Closed-form bounds for [5]cycloparaphenylene in the Hubbard model

The molecule is C₃₀H₂₀, with the SMILES C1=CC2=CC=C1C1=CC=C(C=C1)C1=CC=C(C=C1)C1=CC=C(C=C1)C1=CC=C2C=C1. Its 30 carbons, numbered in that order, have one π orbital each, and the 35 bonds are 1–2–…–12, 13–14–15–16–17–18, 19–20–21–22–23–24, 25–26–27–28–29–30, 1–6, 3–28, 7–12, 10–13, 13–18, 16–19, 19–24, 22–25 and 25–30. The Hamiltonian is H = −t Σ hᵢⱼ + U Σ nᵢ↑nᵢ↓, where hᵢⱼ = Σσ (c†ᵢσ cⱼσ + h.c.) hops along a bond. Here t = 1 and U = 8, so energies are in units of t.

We bracket E₀, the lowest energy of this finite lattice model with 30 π electrons, from the bond graph and its spectrum. Working figures are rounded, while bounds come from interval arithmetic.

Bounds are rounded outwards (lower ones down, upper ones up), and working figures to the nearest. Gaps and percentages come from the printed bounds.

The graph is bipartite, with the 15 atoms 1, 3, 5, 7, 9, 11, 13, 15, 17, 19, 21, 23, 25, 27 and 29 on one sublattice and 15 on the other, so by Lieb's theorem the ground state has spin 0. Its adjacency matrix A has no zero eigenvalues, and the eigenvalues are ±x, where y = x² solves y¹⁵ − 35y¹⁴ + 545y¹³ − … − 961 = 0. So x = 2.414214, 2.299619 (twice), 1.968256 (twice), 1.458070 (twice), 1 (five times), 0.843655 (twice) and 0.414214. Dropping the repulsion gives E₀ ≥ −2Σx ≥ −41.936.

Langer and Mattis's bound splits H − 60 by spin, into two copies of Tσ + 2Σsᵢ(nᵢσ − ½), where Tσ is one spin's hopping and sᵢ = 2nᵢ,−σ − 1 = ±1 is conserved. With s the diagonal matrix of those signs, each is at least −½tr√(A² + 4 − 2(As + sA)). Changing sign on one sublattice reverses only the last term, so by concavity it can be dropped:
E₀ ≥ 60 − tr√(A² + 4) ≈ 60 − 2(3.13503 + 2×3.04766 + 2×2.80607 + 2×2.47507 + 5×2.23607 + 2×2.17066 + 2.04244) = −14.71348, and the certified bound is E₀ ≥ −14.714.

Counting closed walks avoids the eigenvalues. From tr A² = 70, Jensen's inequality gives E₀ ≥ 60 − 30√(7/3 + 4) ≥ −15.499. The graph has 35 bonds, 50 two-bond paths, 70 three-bond paths, 10 three-armed stars and five 6-cycles, so tr A⁴ = 2×35 + 4×50 = 270 and tr A⁶ = 2×35 + 12×50 + 6×70 + 12×10 + 12×5 = 1270. The Gauss rule with these moments of y = x² has nodes at the roots of y² − 6y + 5, 1.000 and 5.000, with weights 20.000 and 10.000. It can only overestimate √(y + 4), whose fourth derivative is negative, so E₀ ≥ −14.722, which recovers 99% of the 0.785 that Jensen lost.

For upper bounds, let the two spins fill the negative levels of −A with opposite staggered potentials ±Δ. At Δ = 3.7, with ω = √(x² + Δ²), each eigenvalue ±x contributes −x²/ω to the hopping energy and Δ/ω to the total staggered moment.

x | eigenvalues | ω | x²/ω | Δ/ω
2.414214 | 2 | 4.41797 | 1.31926 | 0.83749
2.299619 | 4 | 4.35640 | 1.21390 | 0.84933
1.968256 | 4 | 4.19095 | 0.92438 | 0.88285
1.458070 | 4 | 3.97693 | 0.53458 | 0.93037
1.000000 | 10 | 3.83275 | 0.26091 | 0.96536
0.843655 | 4 | 3.79496 | 0.18755 | 0.97498
0.414214 | 2 | 3.72311 | 0.04608 | 0.99379

The hopping energy is −16.78142, and the moment per atom is m = 0.928876. Each atom's double occupancy is (1 − mᵢ²)/4, and uneven moments only lower the total, so this spin-density wave's repulsion is at most 60(1 − m²) ≈ 8.23136, and E₀ ≤ −8.550. A self-consistent unrestricted determinant reaches −8.560, with |n↑ − n↓| = 0.94 (1, 2, 4, 5, 8, 9, 11, 12, 14, 15, 17, 18, 20, 21, 23, 24, 26, 27, 29, 30) and 0.91 (3, 6, 7, 10, 13, 16, 19, 22, 25, 28) on the atoms in brackets.

A product of singlets puts the six-electron ground state on the hexagons {1, 2, 3, 4, 5, 6}, {7, 8, 9, 10, 11, 12}, {13, 14, 15, 16, 17, 18}, {19, 20, 21, 22, 23, 24} and {25, 26, 27, 28, 29, 30} (at most −2.0481 each). The other five bonds average to zero, so E₀ ≤ −10.240.

With the product of singlets, −14.714 ≤ E₀ ≤ −10.240, a gap of 44% of that state's binding energy from separate atoms. Redoing the closed-form constructions at other U, with Δ retuned (to 0, the free determinant, for U ≤ 2), gives:

U | E₀ ≥ | ≤ spin-density wave | ≤ product of singlets | gap to the best of these
0.5 | −38.395 | −38.185 | −36.375 | 0.55%
1 | −35.256 | −34.435 | −33.005 | 2.4%
2 | −30.035 | −26.935 | −27.046 | 11%
4 | −22.701 | −16.083 | −18.343 | 24%
16 | −8.288 | −4.349 | −5.301 | 56%